Magnetization steps of spins 1/2 on a triangulated polyhedron with 18 vertices

All 18 sites have spin s = 1/2. H = Σ J Sᵢ·Sⱼ over 48 bonds:
J = 1 on the path 1–2–…–18, 1–3, 1–6, 1–13, 1–14, 2–4, 2–5, 2–6, 3–12, 3–13, 4–11, 4–12, 5–8, 5–11, 6–8, 6–14, 7–9, 7–14, 7–15, 8–10, 8–11, 9–15, 9–18, 10–17, 10–18, 11–17, 12–17, 13–16, 13–17, 14–16, 15–18, 16–18
Bound the lowest energy E(S) of each total spin. With M the total Sᶻ, which M are provably the ground state's in H − hM?

Bounds on E(S) are rounded outwards (lower ones down, upper ones up), and the largest ε is rounded up. Gaps, steps and percentages come from the printed numbers.

The polarized state has E(9) = 48×0.25 = 12. A magnon Σ uᵢS⁻ᵢ lowers this by ε if εuᵢ = Σⱼ J sⱼ(uᵢ − uⱼ). Here Σⱼ J sⱼ is 2.5 on {1…5,7,9,10,12,15,16,18} and 3 on {6,8,11,13,14,17}, which leads to ε(ε − 3)²(ε − 7/2)²(ε² − (9/2)ε + 4)²(ε² − 6ε + 33/4)³(ε³ − 8ε² + (73/4)ε − 19/2) = 0. The largest ε is the top root of ε³ − 8ε² + (73/4)ε − 19/2, just under 4.1692. Magnons are bosons whose hard cores and SᶻSᶻ repulsion (J > 0) only raise the energy, so E(9 − k) ≥ 12 − 4.1692k, and ε is the saturation field.

For S = 5, split H − 3.7M into solvable pieces and their symmetry images, whose minima add up to a lower bound. S(A) sums the spins on the sites A. M′ is a piece's own M:
  0.25 S(1,2,3)² − 0.75M′ is least at spin 1/2: 0.25×0.75 − 0.75×(1/2) = −0.1875; likewise S(2,4,5)², S(3,4,12)², S(7,9,15)², S(9,10,18)² and S(15,16,18)²
  0.25 S(1,2,6)² − 0.75M′ is least at spin 1/2: 0.25×0.75 − 0.75×(1/2) = −0.1875 [12 images]
  0.25 S(1,6,14)² − 0.55M′ is least at spin 1/2: 0.25×0.75 − 0.55×(1/2) = −0.0875 [12 images]
  0.25 S(2,3,4)² − 0.7M′ is least at spin 1/2: 0.25×0.75 − 0.7×(1/2) = −0.1625; likewise S(9,15,18)²
Bonds in several pieces get their full J: 2×0.5 = 1 on 1–2, 1–6, 1–14, 2–3, 2–6, 6–8 (and bonds equivalent by symmetry). The pieces' fields total 3×0.75 + 2×0.55 = 3.35 on 1, 5, 7, 10, 12, 16; 4×0.75 + 0.7 = 3.7 on 2, 3, 4, 9, 15, 18; 2×0.75 + 4×0.55 = 3.7 on 6, 8, 11, 13, 14, 17. The field missing on single spins costs at most 6×0.35×(1/2) = 1.05. Subtract the squares' s(s+1) terms, 18. The sum is −6×0.1875 − 12×0.1875 − 12×0.0875 − 2×0.1625 − 1.05 − 18 = −23.8, so at M = S, E(S) ≥ −23.8 + 3.7S.

A moment bound minimizes ⟨H⟩ requiring only ⟨O†O⟩ ≥ 0 for spin polynomials O of a given degree, and that S² acts as S(S+1) in the moments used. From degree 2 it also uses two facts about a sector's lowest state: ⟨[H, Sᵢ·Sⱼ×Sₖ]⟩ = 0, and ⟨[O, [H, O]]⟩ ≥ 0 for O = Σ c Sᵢ·Sⱼ. At S = 5 the sizes are 21 (<0.1 s) and 867 (4 s) moments. Certified bounds on E(S), with the pieces retuned for each S:
S | multiplets | magnons ≥ | pieces ≥ | degree 1 ≥ | degree 2 ≥ | trial ≤
8 | 17 | 7.830 | 7.500 | −1.012 | 7.708 | 7.831
7 | 135 | 3.661 | 3.000 | −4.388 | 3.720 | 4.037
6 | 663 | −0.508 | −1.340 | −7.330 | 0.250 | 0.794
5 | 2244 | −4.677 | −5.208 | −9.836 | −2.699 | −2.153
4 | 5508 | −8.846 | −8.927 | −11.906 | −5.141 | −4.419
3 | 9996 | −13.016 | −12.000 | −13.540 | −7.082 | −6.358
2 | 13,260 | −17.185 | −12.000 | −14.735 | −8.523 | −7.669
1 | 11,934 | −21.354 | −12.000 | −15.490 | −9.457 | −8.715
0 | 4862 | −25.523 | −12.000 | −15.761 | −9.877 | −9.331

Relative to the spectrum's width, about 12 + 9.331 = 21.331, the worst gaps to the trial energies are 76% for magnons (at S = 0), 26% for pieces (at S = 3), 41% for degree 1 (at S = 8) and 4.0% for degree 2 (at S = 2).

M = S is lowest wherever its trial energy − hS is below the lower bound − hS′ of every other spin S′. That proves these steps below saturation:
  M = 7 between h = 4.037 − 0.25 = 3.787 and 7.83 − 4.037 = 3.793
  M = 8 between h = 7.831 − 3.72 = 4.111 and 12 − 7.831 = 4.169
The widest of these, at 8/9 of the full M, spans 1.4% of the saturation field. The table leaves M = 0, 1, 2, 3, 4, 5 and 6 undecided.